An angle-dependent inverse-square term in three dimensions

(a) In polar coordinates in three dimensions, let K = −∇² + 16r² + V(θ)/r² with V = 3 + 4 cos θ − cos²θ (ħ²/2m = 1). Decide whether K is bounded below, and if so enclose its lowest energy E₀.
(b) As in (a), with V = 3 + 4 cos θ − 2 cos²θ.
(c) As in (a), with V = 8 + 4 cos θ − 9 cos²θ.

Bounds are rounded outwards (lower ones down, upper ones up). Gaps and percentages come from the rounded numbers as printed.

(a) Let Λ be the lowest level of the angular operator H = L² + V. The radial problem has Λ/r², so by Hardy's inequality K is bounded below if Λ > −1/4, and not if Λ < −1/4. The ground state of H has no node, so work among functions of θ alone. The angular Laplacian is Δψ = ψ″ + ψ′ cot θ, with weight sin θ. With c = cos θ ∈ [−1, 1], V = −c² + 4c + 3.

For real W(θ), integrating ‖ψ′ + Wψ‖² by parts gives H = A†A + U, with A = d/dθ + W and U = V + div W − W², where div W = W′ + W cot θ. As A†A ≥ 0, Λ ≥ inf U, and a number lies under U if the difference can be written with no negative term. With W = (bc + a) sin θ, U = b²c⁴ + 2abc³ + (a² − b² + 3b − 1)c² + (−2ab + 2a + 4)c − a² − b + 3, and inf U is largest near a = −1.53 and b = −0.156. For W = (−3c/20 − 38/25) sin θ,
  div W = −9c²/20 − 76c/25 + 3/20 and W² = −9c⁴/400 − 57c³/125 − 22879c²/10000 + 57c/125 + 1444/625
  U = 9c⁴/400 + 57c³/125 + 8379c²/10000 + 63c/125 + 2099/2500
  U − 37/50 = (c + 1)[(340707/830000)(c + 166/337)² + c²(9c/400 + 9549/415000)] ≥ 0
so Λ ≥ 37/50 = 0.74.

Take ψ = 1 − 2c + 3c²/2, so that ψ′ = (2 − 3c) sin θ. Averaging over the normalized measure, ⟨cⁿ⁺²⟩/⟨cⁿ⟩ = (n + 1)/(n + 3) and odd moments vanish, so ⟨c²⟩ = 1/3, ⟨c⁴⟩ = 1/5 and ⟨c⁶⟩ = 1/7. Then
  norm = ⟨9c⁴/4 − 6c³ + 7c² − 4c + 1⟩ = 9/20 + 7/3 + 1 = 227/60
  kinetic = ⟨−9c⁴ + 12c³ + 5c² − 12c + 4⟩ = −9/5 + 5/3 + 4 = 58/15
  potential = ⟨−9c⁶/4 + 15c⁵ − 97c⁴/4 + 14c³ + 4c² − 8c + 3⟩ = −9/28 − 97/20 + 4/3 + 3 = −88/105
and Λ ≤ (58/15 − 88/105)/(227/60) = 1272/1589 < 0.801.

So K is bounded below. Its Friedrichs extension has E₀ = 8(1 + √(Λ + 1/4)), which increases with Λ: E₀ ≥ 8(1 + √(99/100)) = 8 + 12√11/5 > 15.959 and E₀ ≤ 8(1 + √(6677/6356)) < 16.200.

So 15.959 ≤ E₀ ≤ 16.200, a gap of 1.5% of E₀ itself. Numerically (uncertified) E₀ ≈ 16.0555. On the same scale the lower bound misses it by 0.60%, and the upper by 0.90%.

(b) With c = cos θ ∈ [−1, 1], V = −2c² + 4c + 3.

With W = a sin θ, U = (a² − 2)c² + (2a + 4)c + 3 − a², and inf U is largest near a = −1.60. For W = −(8/5) sin θ,
  div W = −16c/5 and W² = 64/25 − 64c²/25
  U = 14c²/25 + 4c/5 + 11/25
  U − 27/175 = 14c²/25 + 4c/5 + 2/7 = (14/25)(c + 5/7)² ≥ 0
so Λ ≥ 27/175 > 0.15.

Take ψ = 1 − 2c + 3c²/2, so that ψ′ = (2 − 3c) sin θ. Averaging over the normalized measure, ⟨cⁿ⁺²⟩/⟨cⁿ⟩ = (n + 1)/(n + 3) and odd moments vanish, so ⟨c²⟩ = 1/3, ⟨c⁴⟩ = 1/5 and ⟨c⁶⟩ = 1/7. Then
  norm = ⟨9c⁴/4 − 6c³ + 7c² − 4c + 1⟩ = 9/20 + 7/3 + 1 = 227/60
  kinetic = ⟨−9c⁴ + 12c³ + 5c² − 12c + 4⟩ = −9/5 + 5/3 + 4 = 58/15
  potential = ⟨−9c⁶/2 + 21c⁵ − 125c⁴/4 + 18c³ + 3c² − 8c + 3⟩ = −9/14 − 25/4 + 1 + 3 = −81/28
and Λ ≤ (58/15 − 81/28)/(227/60) = 409/1589 < 0.26.

So K is bounded below. Its Friedrichs extension has E₀ = 8(1 + √(Λ + 1/4)), which increases with Λ: E₀ ≥ 8(1 + √(283/700)) = 8 + 4√1981/35 > 13.08 and E₀ ≤ 8(1 + √(3225/6356)) < 13.70.

So 13.08 ≤ E₀ ≤ 13.70, a gap of 4.6% of E₀ itself. Numerically (uncertified) E₀ ≈ 13.381. On the same scale the lower bound misses it by 2.2%, and the upper by 2.4%.

(c) With c = cos θ ∈ [−1, 1], V = −9c² + 4c + 8.

With W = (kc² + bc + a) sin θ, U = k²c⁶ + 2bkc⁵ + (2ak + b² − k²)c⁴ + (2ab − 2bk + 4k)c³ + (a² − 2ak − b² + 3b − 9)c² + (−2ab + 2a − 2k + 4)c − a² − b + 8, and inf U is largest near a = −2.38, b = 0.812 and k = 0.382. For W = (2c²/5 + 81c/100 − 12/5) sin θ,
  div W = 8c³/5 + 243c²/100 − 28c/5 − 81/100 and W² = −4c⁶/25 − 81c⁵/125 + 14239c⁴/10000 + 567c³/125 − 70239c²/10000 − 486c/125 + 144/25
  U = 4c⁶/25 + 81c⁵/125 − 14239c⁴/10000 − 367c³/125 + 4539c²/10000 + 286c/125 + 143/100
  U − 31/50 = (c + 1)(1 − c)[(c + 5/8)²[(1 − c)(4c/25 + 76/125) + 973/1250] + (1/2)(c + 73/100)² + 159/80000] ≥ 0
so Λ ≥ 31/50 = 0.62.

Take ψ = 1 − 5c + 6c², so that ψ′ = (5 − 12c) sin θ. Averaging over the normalized measure, ⟨cⁿ⁺²⟩/⟨cⁿ⟩ = (n + 1)/(n + 3) and odd moments vanish, so ⟨c²⟩ = 1/3, ⟨c⁴⟩ = 1/5 and ⟨c⁶⟩ = 1/7. Then
  norm = ⟨36c⁴ − 60c³ + 37c² − 10c + 1⟩ = 36/5 + 37/3 + 1 = 308/15
  kinetic = ⟨−144c⁴ + 120c³ + 119c² − 120c + 25⟩ = −144/5 + 119/3 + 25 = 538/15
  potential = ⟨−324c⁶ + 684c⁵ − 285c⁴ − 242c³ + 247c² − 76c + 8⟩ = −324/7 − 57 + 247/3 + 8 = −272/21
and Λ ≤ (538/15 − 272/21)/(308/15) = 1203/1078 < 1.12.

So K is bounded below. Its Friedrichs extension has E₀ = 8(1 + √(Λ + 1/4)), which increases with Λ: E₀ ≥ 8(1 + √(87/100)) = 8 + 4√87/5 > 15.46 and E₀ ≤ 8(1 + √(2945/2156)) = 8 + 4√32395/77 < 17.35.

So 15.46 ≤ E₀ ≤ 17.35, a gap of 12% of E₀ itself. Numerically (uncertified) E₀ ≈ 15.607. On the same scale the lower bound misses it by 0.94%, and the upper by 11%.